Testing whether energies add for a Coulomb-plus-quadratic potential in two dimensions

A particle in two dimensions has H = −∇² + V with V = r²/2 − 1/r (ħ²/2m = 1). E₀ is its lowest energy. The ground state has no node, so work among radial states. Here ∇²ψ = ψ″ + ψ′/r, with weight r. Let e₁ and e₂ be the corresponding energies with V replaced by V₁ = r²/2 and by V₂ = −1/r. Prove or refute the claim E₀ ≥ e₁ + e₂.

Bounds are rounded outwards (lower ones down, upper ones up). Percentages and bounds on e₁ + e₂ come from the rounded numbers as printed.

Adding the two Hamiltonians counts the kinetic energy twice, so the claim is not automatic. For real W(r), integrating ‖ψ′ + Wψ‖² by parts gives H = A†A + U, with A = d/dr + W and U = V + div W − W², where div W = W′ + W/r (it is enough to treat ψ that vanish near r = 0). As A†A ≥ 0, H ≥ inf U, and a number lies under U if the difference can be written with no negative term.

For V₁. With W = ar, U = (1/2 − a²)r² + 2a, and inf U is largest near a = 0.707. For W = 7r/10,
  div W = 7/5 and W² = 49r²/100
  U = r²/100 + 7/5
  U − 7/5 = r²/100 ≥ 0
so e₁ ≥ 7/5 = 1.4.

For V₂. With W = a, U = −a² + (a − 1)/r, and inf U is largest near a = 1.00. For W = 1,
  div W = 1/r and W² = 1
  U = −1
so e₂ ≥ −1.

For V. The state ψ = e^(−ar) has ⟨rⁿ⁺¹⟩/⟨rⁿ⟩ = (n + 2)/(2a), and kinetic energy a². So ⟨H⟩ = a² + 3/(4a²) − 2a, which has a minimum near a = 1.32, and a = 3/2 gives E₀ ≤ 9/4 + 1/3 − 3 = −5/12 < −0.41.

So E₀ ≤ −0.41 < 0.40 ≤ e₁ + e₂, and the claim is false. Numerically (uncertified) e₁ ≈ 1.414, e₂ ≈ −1.000 and E₀ ≈ −0.531, so the sum is off by 58% of the kinetic energy (1.62).